Ground-state bootstrap of a ring of quartic oscillators

On the whole of ℝ⁴, with ħ = 1, H = ½(p_x² + p_y² + p_z² + p_w²) + V and
  V = (x² + y² + z² + w²) + 0.25(x⁴ + y⁴ + z⁴ + w⁴) + 0.25(x²w² + x²y² + y²z² + z²w²).
Bound the ground energy E₀ on both sides.

Bounds, including derived ones, are rounded outwards (lower ones down, upper ones up). Widths and growth factors come from the printed numbers, and keep two significant digits.

Expanded, V = 0.25x⁴ + 0.25x²y² + 0.25x²w² + 0.25y⁴ + 0.25y²z² + 0.25z⁴ + 0.25z²w² + 0.25w⁴ + x² + y² + z² + w². The ground state is invariant under w → −w, z → −z, y → −y, x → −x, (y, w) → (w, y), (x, z) → (z, x) and (x, y, z, w) → (y, x, w, z). The partial derivatives of V are
  V_x = x³ + 0.5xy² + 0.5xw² + 2x
  V_y = 0.5x²y + y³ + 0.5yz² + 2y
  V_z = 0.5y²z + z³ + 0.5zw² + 2z
  V_w = 0.5x²w + 0.5z²w + w³ + 2w
Stationarity, ⟨[H, O]⟩ = 0, gives
  O = xp_x: ⟨p_x²⟩ = ⟨x⁴⟩ + 0.5⟨x²y²⟩ + 0.5⟨x²w²⟩ + 2⟨x²⟩
So E₀ = ⟨ε⟩, with ε = 0.75x⁴ + 0.75x²y² + 0.75x²w² + 0.75y⁴ + 0.75y²z² + 0.75z⁴ + 0.75z²w² + 0.75w⁴ + 2x² + 2y² + 2z² + 2w².

Every state has ⟨O†O⟩ ≥ 0, and the ground state also has ⟨O†[H, O]⟩ ≥ 0, as O cannot lower its energy. For O = ∂_x + W, with a polynomial W, these are ⟨P⟩ ≥ 0 and ⟨N⟩ ≥ 0, where
  P = xV_x + W² − W_x, N = ½V_xx − 2WV_x + 0.5|∇W|², and likewise in the other variables.

From below:
  O = ∂_x + 1.6x: P₁ = x⁴ + 0.5x²y² + 0.5x²w² + 4.56x² − 1.6
  O = ∂_y + 1.6y: P₂ = 0.5x²y² + y⁴ + 0.5y²z² + 4.56y² − 1.6
  O = ∂_z + 1.6z: P₃ = 0.5y²z² + z⁴ + 0.5z²w² + 4.56z² − 1.6
  O = ∂_w + 1.6w: P₄ = 0.5x²w² + 0.5z²w² + w⁴ + 4.56w² − 1.6
  ε − 0.5P₁ − 0.5P₂ − 0.5P₃ − 0.5P₄ = 0.25x⁴ + 0.25x²y² + 0.25x²w² + 0.25y⁴ + 0.25y²z² + 0.25z⁴ + 0.25z²w² + 0.25w⁴ − 0.28x² − 0.28y² − 0.28z² − 0.28w² + 3.2
This equals 3.04 + vᵀGv, where the positive pivots of G's Gaussian elimination show that it is a sum of squares:
  v = (z² + w², y² − w², x² + w², 1), G = [0.25, 0.125, 0, −0.14; 0.125, 0.25, 0.125, −0.14; 0, 0.125, 0.25, −0.14; −0.14, −0.14, −0.14, 0.16], pivots ≈ 0.25, 0.19, 0.17, 0.0032
Hence E₀ ≥ 3.04.

From above:
  O = ∂_x + 1.8x: N₅ = −3.6x⁴ − 1.8x²y² − 1.8x²w² − 5.7x² + 0.25y² + 0.25w² + 2.62
  O = ∂_y + 1.8y: N₆ = −1.8x²y² − 3.6y⁴ − 1.8y²z² + 0.25x² − 5.7y² + 0.25z² + 2.62
  O = ∂_z + 1.8z: N₇ = −1.8y²z² − 3.6z⁴ − 1.8z²w² + 0.25y² − 5.7z² + 0.25w² + 2.62
  O = ∂_w + 1.8w: N₈ = −1.8x²w² − 1.8z²w² − 3.6w⁴ + 0.25x² + 0.25z² − 5.7w² + 2.62
  −ε − 0.3N₅ − 0.3N₆ − 0.3N₇ − 0.3N₈ = 0.33x⁴ + 0.33x²y² + 0.33x²w² + 0.33y⁴ + 0.33y²z² + 0.33z⁴ + 0.33z²w² + 0.33w⁴ − 0.44x² − 0.44y² − 0.44z² − 0.44w² − 3.144
This equals −3.445 + vᵀGv:
  v = (z² + w², y² − w², x² + w², 1), G = [0.33, 0.165, 0, −0.22; 0.165, 0.33, 0.165, −0.22; 0, 0.165, 0.33, −0.22; −0.22, −0.22, −0.22, 0.301], pivots ≈ 0.33, 0.25, 0.22, 0.0077
Hence E₀ ≤ 3.445.

Give weight 1 to x, y, z and w and weight 2 to each momentum. Both conditions, for all O up to a total weight, and stationarity, for products of two such O, form a semidefinite program in the moments. Its least and greatest ⟨H⟩ bound E₀, and its duals are checked exactly. The width between the bounds is relative to the zero-point energy, E₀ − min V ≈ 3.21.

constraints | free moments | lower | upper | width | seconds
⟨V⟩ with position moments only | 4 | 0 | none | — | 0.04
weight 2, without ⟨O†[H, O]⟩ ≥ 0 | 4 | 3.04 | none | — | 0.1
weight 2 (19 operators) | 4 | 3.04 | 3.44 | 0.12 | 0.1
weight 3 (55 operators) | 10 | 3.21339 | 3.2216 | 0.0026 | 0.5
weight 4 (140 operators) | 22 | 3.21372284 | 3.213756 | 1.0×10⁻⁵ | 1
weight 5 (316 operators) | 43 | 3.21372356 | 3.21372357 | 3.1×10⁻⁹ | 3

Trial states give E₀ ≤ 3.21449 (Hartree product) and E₀ ≤ 3.21372357 (15 oscillator states a variable). The bootstrap's upper bound passes the first at weight 4.

With constraints left out at weight 3, each bound's distance from the opposite end of the best interval, [3.21372356, 3.21372357], grows by the factor in brackets:

restriction | lower | upper
momenta appear in no product | 3.2116 (×6.4) | 3.44 (×29)
no O above weight 2 mixes variables | 3.2065 (×22) | 3.234 (×2.6)
no O above weight 2 mixes three variables | 3.21339 (×1.0) | 3.2216 (×1.0)
⟨O†[H, O]⟩ ≥ 0 only to weight 2, stationarity kept | 3.04 (×520) | 3.44 (×29)
⟨O†O⟩ only to weight 2 | 3.04 (×520) | 3.44 (×29)

The same constraints bound other means. The further columns are uncertified.

mean of | certified at weight 3 | a loose optimum at weight 2, without ⟨O†[H, O]⟩ ≥ 0 | Hartree product state
x² | [0.2825, 0.2845] | 0.3090 | 0.28
x²y² | [0.0782, 0.0822] | 0.040 | 0.081
y²w² | [0.0798, 0.0858] | 0.15 | 0.081
x⁴ | [0.2329, 0.2404] | 0.1508 | 0.23
p_x² | [0.8814, 0.8849] | 0.81 | 0.88

The loose optimum has ⟨x⁴⟩/⟨x²⟩² = 1.58, while the true ratio is in [2.87, 3.02]. The covariance of x² and y² is in [−0.0028, 0.0024], which leaves its sign open. The harmonic approximation min V + ½Σω, with min V ≈ 0 and ω ≈ 1.41, 1.41, 1.41, 1.41, gives 2.82, which is provably too low.